A few dressed operators in place of all of T1 and T2: 8 electrons in 7 orbitals of triplet propynal with its C2–C1–H5 angle at 180°

Triplet propynal (C₃H₂O, SMILES C#CC=O, with its heavy atoms numbered from the left), with its C2–C1–H5 angle set to 180°. Bond lengths in Å: C1–C2 1.24; C2–C3 1.35; C3–O 1.25. We keep 8 electrons in 7 localized ROHF/6-31G orbitals of the triplet, and freeze the other 20. Filled in the mean field: 1 = π(C3–O), 2 = π(C1–C2), 3 = π′(C1–C2). Half filled: 4 = p(O), 5 = p(C1) − p(C3) + p(O). Empty: 6 = π*(C1–C2), 7 = π*(C1–C2–C3).

H = Σ h_pq E_pq + ½ Σ (pq|rs)(E_pq E_rs − δ_qr E_ps), where E_pq = a_p†a_q + b_p†b_q, and a and b annihilate up and down electrons. Our bounds are for this finite model, defined by these rounded integrals, with h_pq = h_qp, (pq|rs) = (qp|rs) = (rs|pq) and all others zero. Repulsion integrals under 6 were replaced by their mean field. All energies are in millihartree.
h11 = −3051, h22 = −2589, h33 = −2549, h44 = −3021, h55 = −2446, h66 = −2237, h77 = −2236, h12 = −56, h15 = −106, h17 = 27, h25 = 110, h27 = 163, h34 = 31, h36 = 183, h45 = 3, h46 = −2, h57 = 65, h67 = −1
(11|11) = 684, (11|22) = 204, (11|33) = 188, (11|44) = 647, (11|55) = 378, (11|66) = 191, (11|77) = 237, (22|22) = 444, (22|33) = 419, (22|44) = 197, (22|55) = 310, (22|66) = 433, (22|77) = 447, (33|33) = 469, (33|44) = 186, (33|55) = 283, (33|66) = 481, (33|77) = 422, (44|44) = 755, (44|55) = 352, (44|66) = 189, (44|77) = 228, (55|55) = 413, (55|66) = 294, (55|77) = 340, (66|66) = 517, (66|77) = 449, (77|77) = 475
(12|12) = 7, (14|14) = 33, (15|15) = 81, (17|17) = 15, (23|23) = 18, (25|25) = 64, (26|26) = 13, (27|27) = 108, (36|36) = 140, (37|37) = 12, (45|45) = 6, (57|57) = 80, (67|67) = 18
(11|12) = 16, (11|15) = 131, (11|17) = −29, (11|25) = −61, (11|27) = −7, (11|34) = −10, (11|36) = −35, (11|46) = −6, (11|57) = −95, (22|12) = −13, (22|15) = −40, (22|17) = 6, (22|25) = 32, (22|27) = −40, (22|36) = −20, (22|57) = 51, (33|12) = −15, (33|15) = −34, (33|25) = 41, (33|27) = −29, (33|36) = −11, (33|46) = 6, (33|57) = 58, (44|12) = 12, (44|15) = 131, (44|17) = −31, (44|25) = −54, (44|27) = −11, (44|34) = −12, (44|36) = −37, (44|46) = −7, (44|57) = −85, (55|12) = 20, (55|15) = −27, (55|17) = 21, (55|25) = −54, (55|36) = −26, (55|57) = −66, (66|12) = −16, (66|15) = −37, (66|25) = 44, (66|27) = −23, (66|46) = 7, (66|57) = 66, (77|12) = −8, (77|15) = −42, (77|17) = 10, (77|25) = 18, (77|27) = −46, (77|36) = −30, (77|57) = 37
(12|15) = −7, (12|17) = 7, (12|25) = −19, (12|36) = −10, (12|57) = −20, (14|45) = 13, (15|17) = −30, (15|25) = 8, (17|25) = −17, (17|27) = −10, (17|36) = −14, (17|57) = −17, (23|56) = 6, (23|67) = 16, (25|27) = 38, (25|36) = 54, (25|57) = 64, (26|37) = 13, (27|36) = 94, (27|57) = 20, (36|57) = 42, (56|67) = 6

Can we bound the energy E of the lowest triplet to within 1.5 with a few well-chosen sums of cubic operators? The variational 2-RDM (two-electron reduced density matrix) lower bound, or bootstrap, is a semidefinite program. Its unknowns are the one- and two-body moments (expectation values), and it minimizes ⟨H⟩ under conditions that the true state meets. The moments that it finds, the minimizer, need not be those of any state. They can be taken real, and averaged over spin rotations. For an open shell, averaging over rotations makes the program smaller but the bound weaker. We start with the sum rules ⟨N⟩ = 8, ⟨E_pq N⟩ = 8⟨E_pq⟩ and ⟨S²⟩ = 2, and with ⟨O†O⟩ ≥ 0 for every O that removes two electrons (the P condition), adds two (Q) or moves one (G). The three-index conditions T1 and T2 are large, so we impose them only on a few chosen operators, such as eigenvectors of their matrices at the current minimizer. Each can give a separate inequality, or a row of a small matrix, which covers their combinations too. At each step we try further conditions, shortlist them by their results, and from that list keep the cheapest that meets the target, or else the cheapest that gains at least two thirds as much as the best.

For orbital 1, say, α1 = a1†a1, β1 = b1†b1, α1′ = 1 − α1, n1 = E11, m1 = 2 − n1, q1 = n1 − 1, S1 is its spin, and s1 projects on single occupation. A configuration lists the number of electrons in each orbital. The upper bound comes from a trial state, here the lowest triplet eigenvector, at −12959.59. Its main configurations, with their weights rounded down, are 2221100 92.1%, 2121101 2.1%, 2201120 1.8%, 2111111 1.4%, 2021102 0.94%, 2111210 0.39%. Numbers are computed in floating point unless they are called proved. Proved bounds are rounded outwards. Unproved energies and gains can be off by 1 in their last digit, as we round them so that they add up. Working uses the printed numbers, an expectation value given without working uses the unrounded moments, and a 0 may be a small number rounded.

Step 1. P, Q and G give −12981.41, which leaves a gap of 21.82. We show a few of the moments, rounded, in units of 10⁻³. We mostly pick ones that differ a lot from the trial state's, or that a test below depends on.
moment | meaning | trial state | minimizer
q4 | excess electrons in p(O) | 0 | 184
s4 | p(O) singly occupied | 1000 | 816
s5 | orbital 5 singly occupied | 989 | 888
m3n6 | holes in π′(C1–C2) times electrons in π*(C1–C2) | 103 | 171
S3·S4 | spin correlation of π′(C1–C2) and p(O) | 0 | 25
E51 | an electron from π(C3–O) to orbital 5 | 14 | −98
E72E63 | electrons from π(C1–C2) to π*(C1–C2–C3) and from π′(C1–C2) to π*(C1–C2) | −225 | −285
Against the trial state, the minimizer changes the terms of H that move no electrons by +54.2. Among the others, it saves most on moving an electron from π(C3–O) to orbital 5 (−34.2), then two electrons from π(C1–C2) and π′(C1–C2) to π*(C1–C2) and π*(C1–C2–C3) (−11.7).

Erdahl's T1 condition is ⟨O†O + OO†⟩ ≥ 0 for any sum O of products of three annihilators. The three-body terms cancel. T2 is like T1, but for products of a creator followed by two annihilators.
We count one eigenvector for each spin multiplet, and mark the quartets with a star. T1's lowest eigenvalues are −32, −28, −23, −23, −20, −16, −13, −12, −10, −9.7, −9.7. T2's lowest eigenvalues are −32, −31, −31, −31, −29, −28, −28, −27, −25, −24, −22. The lowest eigenvector of T2 begins 0.40 a7†a6b5 − 0.37 a7†b6a5 − 0.35 a2†b5a3 + 0.34 a2†a5b3 − 0.27 a6†b7a5. These terms carry 61% of its weight, and on their own give ⟨O†O + OO†⟩ = −5.

To find the numbered tests, we scan thousands of simple three-index inequalities at the minimizer, and pick a few that it breaks, favouring short ones with a large estimated gain.

(1) This tests the spins and occupations of π′(C1–C2), p(O) and π*(C1–C2) with the T1 operators u = a3b4a6, v = a3a4b6 and w = b3a4a6, writing (u,v) for ⟨u†v + vu†⟩.
(u,u) = ⟨α3β4α6 + α3′β4′α6′⟩ = ⟨α3′ − α3′β4 − α3′α6 + β4α6⟩ = 54 − 37 − 47 + 17 = −13, which is already impossible
(v,v) = ⟨α3α4β6 + α3′α4′β6′⟩ = ⟨α3′ − α3′α4 − α3′β6 + α4β6⟩ = 54 − 20 − 38 + 17 = 13
(w,w) = ⟨β3α4α6 + β3′α4′α6′⟩ = ⟨β3′ − β3′α4 − β3′α6 + α4α6⟩ = 54 − 37 − 38 + 33 = 12
(u,v) = ⟨−a4†b6†b4a6⟩ = 16
(u,w) = ⟨−a3†b4†b3a4⟩ = 17
(v,w) = ⟨−a3†b6†b3a6⟩ = −9
For O = 2u − v − w, (O,O) = 4(−13) + 13 + 12 − 4(16) − 4(17) + 2(−9) = −177, which is impossible. The trial state gives 4.8.

T2′ extends T2 by letting each of its two squares add its own single annihilators, on any of the same orbitals, to O. Three sets in braces give the orbitals for each of O's three factors. Eigenvectors halfway to the trial state are taken at the mean of its moments and the minimizer's.
A condition's cost is its number of Lagrange multipliers: one for an equation or inequality, and r(r + 1)/2 for each spin block with r rows, which makes 3724 for P, Q and G. Its gain is the rise in the bound when we add it and solve again.
condition | cost | gain
lowest T1 eigenvector | 1 | 3.08
lowest T2 eigenvector | 1 | 2.96
T1 on {3}{4}{6} | 4 | 2.47
9 lowest T1 eigenvectors as separate inequalities | 9 | 6.92
9 lowest T2 eigenvectors as separate inequalities | 9 | 5.12
18 lowest T2 eigenvectors as separate inequalities | 18 | 6.26
9 lowest T1 eigenvectors as one matrix | 45 | 7.95
9 lowest T1 eigenvectors halfway to the trial state as one matrix | 45 | 8.15
9 lowest T2 eigenvectors as one matrix | 45 | 5.45
T2 on {1,2,4,5,7}†{3}{6} | 70 | 4.26
T2′ on the commutators [H, a_p] | 231 | 0.00
We keep the 9 lowest T1 eigenvectors as separate inequalities, and the gap falls to 14.90.

Step 2.
moment | meaning | trial state | minimizer
q4 | excess electrons in p(O) | 0 | 125
s4 | p(O) singly occupied | 1000 | 875
m1n6 | holes in π(C3–O) times electrons in π*(C1–C2) | 1 | 68
m3n6 | holes in π′(C1–C2) times electrons in π*(C1–C2) | 103 | 148
E51 | an electron from π(C3–O) to orbital 5 | 14 | −52

T1's lowest eigenvalues are −20, −16, −11, −11, −10, −9.1, −8.2, −7.9*, −7.0, −6.5, −5.9. T2's lowest eigenvalues are −24, −23, −23, −21, −19, −18, −17, −16, −16, −15*, −15. The lowest eigenvector of T2 begins 0.39 a6†b6a1 + 0.33 a3†b3a1 − 0.32 a1†b1a1 + 0.30 a6†b6a5 − 0.29 a3†a5b3. These terms carry 54% of its weight, and on their own give ⟨O†O + OO†⟩ = 95, so the small terms are what makes it negative.

(2) This tests the spins and occupations of π(C3–O), π′(C1–C2) and π*(C1–C2) with the T1 operators u = b1a3a6, v = a1a3b6 and w = a1b3a6.
(u,u) = ⟨β1α3α6 + β1′α3′α6′⟩ = ⟨α6 + β1′α3′ − β1′α6 − α3′α6⟩ = 47 + 10 − 22 − 40 = −5, which is already impossible
(v,v) = ⟨α1α3β6 + α1′α3′β6′⟩ = ⟨β6 + α1′α3′ − α1′β6 − α3′β6⟩ = 47 + 20 − 22 − 33 = 12
(w,w) = ⟨α1β3α6 + α1′β3′α6′⟩ = ⟨α6 + α1′β3′ − α1′α6 − β3′α6⟩ = 47 + 10 − 12 − 33 = 12
(u,v) = ⟨−a1†b6†b1a6⟩ = 10
(u,w) = ⟨−a1†b3†b1a3⟩ = 10
(v,w) = ⟨−a3†b6†b3a6⟩ = −7
For O = 2u − v − w, (O,O) = 4(−5) + 12 + 12 − 4(10) − 4(10) + 2(−7) = −90, which is impossible. The trial state gives 5.3.

condition | cost | gain
(2) with any coefficients | 6 | 0.80
9 lowest T1 eigenvectors as separate inequalities | 9 | 2.04
9 lowest T2 eigenvectors as separate inequalities | 9 | 2.01
18 lowest T2 eigenvectors as separate inequalities | 18 | 2.14
T2 on {1,5}†{6}{3,6} | 24 | 1.01
9 lowest T1 eigenvectors as one matrix | 37 | 2.31
9 lowest T1 eigenvectors halfway to the trial state as one matrix | 37 | 2.42
9 lowest T2 eigenvectors halfway to the trial state as one matrix | 37 | 2.38
9 lowest T2 eigenvectors as one matrix | 45 | 2.41
9 lowest T1 eigenvectors in one matrix with those kept | 154 | 3.03
We keep the 9 lowest T1 eigenvectors as separate inequalities, and the gap falls to 12.86.

Step 3.
moment | meaning | trial state | minimizer
q4 | excess electrons in p(O) | 0 | 141
s4 | p(O) singly occupied | 1000 | 859
m3n6 | holes in π′(C1–C2) times electrons in π*(C1–C2) | 103 | 140
E51 | an electron from π(C3–O) to orbital 5 | 14 | −60
E76² | a pair from π*(C1–C2) to π*(C1–C2–C3) | 6 | 12

T1's lowest eigenvalues are −15, −12, −12, −10, −9.3, −8.0, −7.7, −6.7, −5.7, −5.2, −5.1. T2's lowest eigenvalues are −19, −19, −18, −17, −17, −16, −16, −15, −15, −14, −14.

(3) This tests the amplitude for moving a pair from π*(C1–C2) to π*(C1–C2–C3) with the T1 operators u = a3a6b6 and v = a3a7b7.
(u,u) = ⟨α3α6β6 + α3′α6′β6′⟩ = ⟨α3′ − α3′α6 − α3′β6 + α6β6⟩ = 44 − 38 − 32 + 24 = −2, which is already impossible
(v,v) = ⟨α3α7β7 + α3′α7′β7′⟩ = ⟨α3′ − α3′α7 − α3′β7 + α7β7⟩ = 44 − 8 − 13 + 18 = 41
(u,v) = ⟨a7†b7†b6a6⟩ = 6
For O = 7u − v, (O,O) = 49(−2) + 41 − 14(6) = −141, which is impossible. The trial state gives 5.9.

To search for good orbitals for a type of condition, we estimate the gains of many choices, solve with up to three of the most promising, and list the best. Other candidates may just take the orbitals of a numbered test. In all we solve with 12 conditions, and list 10.
condition | cost | gain
(3) alone | 1 | 0.03
9 lowest T1 eigenvectors as separate inequalities | 9 | 0.38
9 lowest T2 eigenvectors as separate inequalities | 9 | 0.50
9 lowest T1 eigenvectors as one matrix | 45 | 0.64
9 lowest T1 eigenvectors halfway to the trial state as one matrix | 45 | 0.89
9 lowest T2 eigenvectors as one matrix | 45 | 0.78
9 lowest T2 eigenvectors halfway to the trial state as one matrix | 45 | 1.22
T2 on {3,6}†{2,7}{5,7} | 126 | 0.65
18 lowest T2 eigenvectors as one matrix | 171 | 1.47
9 lowest T1 eigenvectors in one matrix with those kept | 352 | 1.82
We keep the 9 lowest T2 eigenvectors halfway to the trial state as one matrix, and the gap falls to 11.64.

Step 4. The unit is now 10⁻⁴.
moment | meaning | trial state | minimizer
q4 | excess electrons in p(O) | 0 | 1186
s4 | p(O) singly occupied | 10000 | 8813
m3n6 | holes in π′(C1–C2) times electrons in π*(C1–C2) | 1033 | 1359
S2·S6 | spin correlation of π(C1–C2) and π*(C1–C2) | 34 | 123
E51 | an electron from π(C3–O) to orbital 5 | 140 | −551
Against the trial state, the minimizer changes the terms of H that move no electrons by +39.4. Among the others, it saves most on moving an electron from π(C3–O) to orbital 5 (−20.7).

T1's lowest eigenvalues are −128, −116, −100, −94, −76, −73, −66, −64, −53, −48, −44. T2's lowest eigenvalues are −200, −183, −161, −160, −155, −146, −137, −132, −124, −122, −115. The lowest eigenvector of T2 begins 0.54 a6†b6a5 − 0.29 a6†a6b5 + 0.24 b6†b6b5 − 0.24 a5†b5a5 − 0.21 a4†a5b4. These terms carry 54% of its weight, and on their own give ⟨O†O + OO†⟩ = 193.

(4) This tests the spins and occupations of π(C1–C2), π′(C1–C2) and π*(C1–C2) with the T1 operators u = b2a3a6, v = a2a3b6 and w = a2b3a6.
(u,u) = ⟨β2α3α6 + β2′α3′α6′⟩ = ⟨α6 + β2′α3′ − β2′α6 − α3′α6⟩ = 433 + 141 − 185 − 377 = 12
(v,v) = ⟨α2α3β6 + α2′α3′β6′⟩ = ⟨β6 + α2′α3′ − α2′β6 − α3′β6⟩ = 433 + 129 − 185 − 302 = 75
(w,w) = ⟨α2β3α6 + α2′β3′α6′⟩ = ⟨α6 + α2′β3′ − α2′α6 − β3′α6⟩ = 433 + 141 − 103 − 302 = 169
(u,v) = ⟨−a2†b6†b2a6⟩ = 82
(u,w) = ⟨−a2†b3†b2a3⟩ = −12
(v,w) = ⟨−a3†b6†b3a6⟩ = −75
For O = 5u − 4v − w, (O,O) = 25(12) + 16(75) + 169 − 40(82) − 10(−12) + 8(−75) = −2091, which is impossible. The trial state gives 220.

We solve with 12 conditions, and list 10.
condition | cost | gain
lowest T1 eigenvector | 1 | 0.16
T1 on {2}{3}{6} | 4 | 0.09
9 lowest T1 eigenvectors as separate inequalities | 9 | 0.41
9 lowest T2 eigenvectors as separate inequalities | 9 | 0.54
9 lowest T1 eigenvectors as one matrix | 45 | 0.68
9 lowest T2 eigenvectors as one matrix | 45 | 0.70
9 lowest T2 eigenvectors halfway to the trial state as one matrix | 45 | 1.14
T1 on {3}{6}{1,2,3,4,5,6,7} | 93 | 0.30
9 lowest T2 eigenvectors in one matrix with those kept | 171 | 1.07
9 lowest T1 eigenvectors in one matrix with those kept | 352 | 1.79
We keep the 9 lowest T1 eigenvectors in one matrix with those kept, and the gap falls to 9.85.

Step 5.
moment | meaning | trial state | minimizer
m1 | holes in π(C3–O) | 21 | 670
q4 | excess electrons in p(O) | 0 | 1342
s4 | p(O) singly occupied | 10000 | 8657
E51 | an electron from π(C3–O) to orbital 5 | 140 | −625
E72E63 | electrons from π(C1–C2) to π*(C1–C2–C3) and from π′(C1–C2) to π*(C1–C2) | −2247 | −2431

T1's lowest eigenvalues are −52, −47, −42, −38, −29, −27, −26, −22, −19, −17, −16. T2's lowest eigenvalues are −106, −102, −91, −82, −78, −74, −70, −68, −65, −64, −61. The lowest eigenvector of T2 begins 0.30 a1†a6b1 − 0.29 a1†a3b1 − 0.27 a7†b7a6 − 0.19 a5†b7a3 − 0.19 a7†a6b5. These terms carry 32% of its weight, and on their own give ⟨O†O + OO†⟩ = 45.

We solve with 11 conditions, and list 9.
condition | cost | gain
9 lowest T1 eigenvectors as separate inequalities | 9 | 0.38
9 lowest T2 eigenvectors as separate inequalities | 9 | 0.90
18 lowest T2 eigenvectors as separate inequalities | 18 | 0.90
9 lowest T1 eigenvectors as one matrix | 45 | 0.64
9 lowest T1 eigenvectors halfway to the trial state as one matrix | 45 | 0.59
9 lowest T2 eigenvectors as one matrix | 45 | 1.29
T2 on {3,6}†{2,5}{2,7} | 126 | 0.19
9 lowest T2 eigenvectors in one matrix with those kept | 171 | 1.57
9 lowest T1 eigenvectors in one matrix with those kept | 631 | 1.03
We keep the 9 lowest T2 eigenvectors as one matrix, and the gap falls to 8.56.

Step 6.
moment | meaning | trial state | minimizer
m1 | holes in π(C3–O) | 21 | 460
q4 | excess electrons in p(O) | 0 | 887
s4 | p(O) singly occupied | 10000 | 9112
E51 | an electron from π(C3–O) to orbital 5 | 140 | −354
E72E63 | electrons from π(C1–C2) to π*(C1–C2–C3) and from π′(C1–C2) to π*(C1–C2) | −2247 | −2452

T1's lowest eigenvalues are −48, −39, −37, −35, −30, −27, −24, −21, −16, −15, −11. T2's lowest eigenvalues are −85, −71, −68, −63, −58, −57, −52, −50, −49, −46, −43. The lowest eigenvector of T2 begins 0.57 b5†b6b3 + 0.34 a5†a6b3 + 0.30 b1†b6b3 + 0.24 a5†b6a3 − 0.20 b7†b6b3. These terms carry 63% of its weight, and on their own give ⟨O†O + OO†⟩ = −17.

We solve with 11 conditions, and list 9.
condition | cost | gain
lowest T1 eigenvector | 1 | 0.09
lowest T2 eigenvector | 1 | 0.13
9 lowest T1 eigenvectors as separate inequalities | 9 | 0.23
9 lowest T2 eigenvectors as separate inequalities | 9 | 0.36
9 lowest T1 eigenvectors as one matrix | 45 | 0.45
9 lowest T2 eigenvectors as one matrix | 45 | 0.51
T2 on {3,6}†{2,7}{2,5,7} | 157 | 0.17
9 lowest T2 eigenvectors in one matrix with those kept | 378 | 1.11
9 lowest T1 eigenvectors in one matrix with those kept | 631 | 0.69
We keep the 9 lowest T2 eigenvectors in one matrix with those kept, and the gap falls to 7.45.

We stop here, at our limit of six steps.

These six additions cost 838, and fall short of the target. Leaving out each addition in turn would lose 0.00, 0.00, 0.00, 1.83, 0.00 and 1.11. For comparison, P, Q and G would leave 8.85 with all of T1 at a cost of 6958, or 4.07 with all of T2′ at a cost of 74781.

For the member of the multiplet with Sz = S, which S₊ annihilates, instead of the average over rotations, P, Q and G alone would cost 10675 and leave an energy gap of 4.48.

For the conditions that we kept, the Lagrange multipliers write H as a constant plus terms with nonnegative expectation values (a sum-of-squares certificate, too long to print). Rounding them and the trial state, checking in exact arithmetic and rounding the result outwards proves −12967.05 ≤ E ≤ −12959.59.
Evaluating the certificate in the trial state shows where the remaining gap is, rounded so as to add up: 0.39 in P, 1.01 in Q, 3.17 in G, 0.97 in step 4's addition and 1.91 in step 6's addition. The other conditions have under 0.01 each.